Levels of a potential that changes its power, bounded by its classical partition function

In the continuum in three dimensions, H = −∇² + V(r) (ħ = 1, mass ½), with V(r) = 0.5(1 + r²)^(1/4). Bound the lowest level E for ℓ = 0, 1, 2, 4, 6, 8 and 9, from integrals of the Boltzmann factor e^(−tV). Errors, in brackets, are relative to the kinetic energy.

Bounds are rounded outwards (lower ones down, upper ones up). Errors come from the printed numbers, unless stated otherwise.

Dividing out r^ℓ makes each of these levels a ground state in D = 3 + 2ℓ dimensions. There the classical partition function is Z = cJ/t^(D/2), with J = ∫r^(D−1) e^(−tV) dr and c = 2^(1−D)/Γ(D/2). Golden–Thompson gives e^(−tE) ≤ Z for every t (Symanzik's bound). One can instead bound the kinetic energy by the density's entropy (log-Sobolev), and then use Gibbs' variational principle. That raises the bound to E ≥ (D ln(e/2) − ln Z)/t, which is exact for an oscillator. For comparison, Hardy's inequality gives E ≥ min[V + 0.25(D − 2)²/r²]. From above, ψ = e^(−tV/2) has the energy ⟨V⟩ + 0.25t²⟨V′²⟩, where V′ = 0.25r/(1 + r²)^(3/4). Integrals are enclosed in interval arithmetic, and errors are measured from the middle of a validated node count's interval.

For ℓ = 0, D = 3, c = 1/(2√π) and 1.0863 < E < 1.0864, with a kinetic energy near 0.194.
- Hardy's inequality gives the minimum of V + 0.25/r², at r ≈ 1.5, so E ≥ 0.782 (157%).
- Symanzik, at t = 9.4: J ≈ 0.01198 and ln Z ≈ −9.051, so E ≥ 0.962 (64%).
- Log-Sobolev, at t = 8.1: J ≈ 0.035762, so tE is at least about 0.9206 + 7.7342, and E ≥ 1.068 (9.5%). Numerically, Gibbs' step causes 83% of the unrounded error.
- The trial state, at t = 7.5: ⟨V⟩ ≈ 0.9261 and ⟨V′²⟩ ≈ 0.0167792, so E ≤ 1.163 (40%).

The log-Sobolev bound in the other sectors:
ℓ | c | t | J | ln Z | lower
1 | 1/(12√π) | 10 | 0.059134 | −11.6417 | 1.317 (7.9%)
2 | 1/(120√π) | 12 | 0.13483 | −16.0608 | 1.517 (6.4%)
4 | 1/(30240√π) | 15 | 5.2089 | −24.1332 | 1.833 (4.7%)
6 | 1/(17297280√π) | 18 | 387.68 | −32.9560 | 2.086 (3.5%)
8 | 1/(17643225600√π) | 21 | 40424 | −42.4818 | 2.300 (2.9%)
9 | 1/(670442572800√π) | 22 | 1154400 | −46.3004 | 2.397 (2.6%)

The other two lower bounds, the trial state's upper bound, and the true level with its uncertified kinetic energy:
ℓ | Hardy | Symanzik | trial state | E between | ⟨T⟩
1 | 1.135 (79%) | 1.175 (64%) | 1.424 (34%) | 1.3371 and 1.3372 | 0.255
2 | 1.378 (53%) | 1.348 (63%) | 1.622 (29%) | 1.5361 and 1.5362 | 0.300
4 | 1.734 (32%) | 1.625 (62%) | 1.925 (20%) | 1.8502 and 1.8503 | 0.366
6 | 2.006 (23%) | 1.847 (61%) | 2.168 (16%) | 2.1007 and 2.1008 | 0.417
8 | 2.232 (18%) | 2.036 (60%) | 2.370 (12%) | 2.3133 and 2.3134 | 0.461
9 | 2.333 (16%) | 2.121 (60%) | 2.465 (12%) | 2.4094 and 2.4095 | 0.480

Hardy beats Symanzik for ℓ = 2, 4, 6, 8 and 9, but never beats log-Sobolev here.